Replacing the long-range repulsion in a seven-dot piece of the square lattice by a short-range lower bound

The dots, with one orbital each, lie on a square grid:

 1   2
 3   4   5
 6   7

The eight nearest-neighbour bonds are 1–2, 3–4–5, 6–7, 1–3, 2–4, 3–6 and 4–7. The Hamiltonian is H = −t Σ hᵢⱼ + U Σ nᵢ↑nᵢ↓ + Σ Vᵢⱼnᵢnⱼ, where hᵢⱼ = Σσ (c†ᵢσ cⱼσ + h.c.) hops along a bond. Here t = 1 and U = 6, so energies are in units of t. The last sum has each pair of dots once. At r spacings apart, Vᵢⱼ is 2/r rounded to 0.01.

E₀ is the lowest energy of this finite extended Hubbard model with five electrons. How much of the repulsion can a short-range model keep, while staying below it as an operator?

Bounds are rounded outwards (lower ones down, upper ones up), and the uniform repulsion W is rounded down. Errors come from the printed numbers.

Up to one-body terms the repulsion is ½Σᵢⱼ Vᵢⱼnᵢnⱼ, with Vᵢᵢ = U. Its rows for inequivalent dots are:
dot 1: 6.00, 2.00, 2.00, 1.41, 0.89, 1.00, 0.89
dot 2: 2.00, 6.00, 1.41, 2.00, 1.41, 0.89, 1.00
dot 3: 2.00, 1.41, 6.00, 2.00, 1.00, 2.00, 1.41
dot 4: 1.41, 2.00, 2.00, 6.00, 2.00, 1.41, 2.00
dot 5: 0.89, 1.41, 1.00, 2.00, 6.00, 0.89, 1.41

Put xᵢ = nᵢ − ρᵢ, with ρ = (0.87, 0.79, 0.42, 0.34, 0.92, 0.87, 0.79) rounded from the symmetry-averaged density of H's numerical ground state, so that Σxᵢ = 0; all eigenvalues below are on such neutral vectors. If V − W is positive semidefinite on them, dropping ½x·(V − W)x can only lower the energy. This is Onsager's argument, and it leaves the repulsion W and a one-body potential. The simpler model's ground state, tried in the full H, also gives an upper bound. A uniform on-site W can be as large as V's least eigenvalue, 3.202, whose charge pattern is (0.33, −0.31, −0.51, 0.56, −0.10, 0.33, −0.31). With W = 3.2, the dropped term's mean in H's numerical ground state is spread over V's eigenvectors as follows.

eigenvalue v | ⟨x²⟩ along it | ½(v − 3.2)⟨x²⟩
3.202 | 0.4217 | 0.0004
3.890 | 0.3734 | 0.129
4.030 | 0.2934 | 0.122
4.180 | 0.2419 | 0.119
5.725 | 0.1416 | 0.179
6.110 | 0.1566 | 0.228

A small semidefinite program then chooses, for each of two ranges, a W that is positive semidefinite on neutral vectors and makes that mean nearly least, and V − W ⪰ 0 is checked exactly after rounding. The table has one entry of each symmetry class where some W isn't 0.

dot or pair | V | W on-site | W up to one bond
1 | 6.00 | 3.53 | 4.99
2 | 6.00 | 3.47 | 4.99
3 | 6.00 | 2.87 | 3.51
4 | 6.00 | 2.83 | 3.93
5 | 6.00 | 4.79 | 3.10
1–2 | 2.00 | 0 | 1.11
1–3 | 2.00 | 0 | 0.34
2–4 | 2.00 | 0 | 0.47
3–4 | 2.00 | 0 | 0.10

Each interacting model's energy is certified by Cholesky factorization in every spin sector, in about 0.04 s. The best determinant found gives 8.844, which is 0.672 above the last row's upper bound. Errors are measured from that bound, as shares of this correlation energy.

W | largest eigenvalue of V − W | dropped term's mean in H's state | Σ⟨nᵢ↑nᵢ↓⟩ in the simpler model | E₀ ≥ | E₀ ≤ | lower bound's error
none (Hartree) | 6.11 | 3.382 | 0.92 | 3.007 | 11.713 | 769%
uniform on-site | 2.91 | 0.777 | 0.33 | 7.308 | 8.276 | 129%
on-site | 2.61 | 0.651 | 0.31 | 7.454 | 8.250 | 107%
up to one bond | 2.03 | 0.138 | 0.28 | 8.021 | 8.189 | 22%
all of V | 0.00 | 0.000 | 0.27 | 8.171 | 8.172 | –

Cutting V off in the fluctuations x, while keeping the one-body potential, isn't safe. Taking U alone or U and the bonds' Vᵢⱼ as W leaves least eigenvalues of −2.80 and −2.02 in V − W, and gives energies of about 9.492 and 8.270, both above E₀.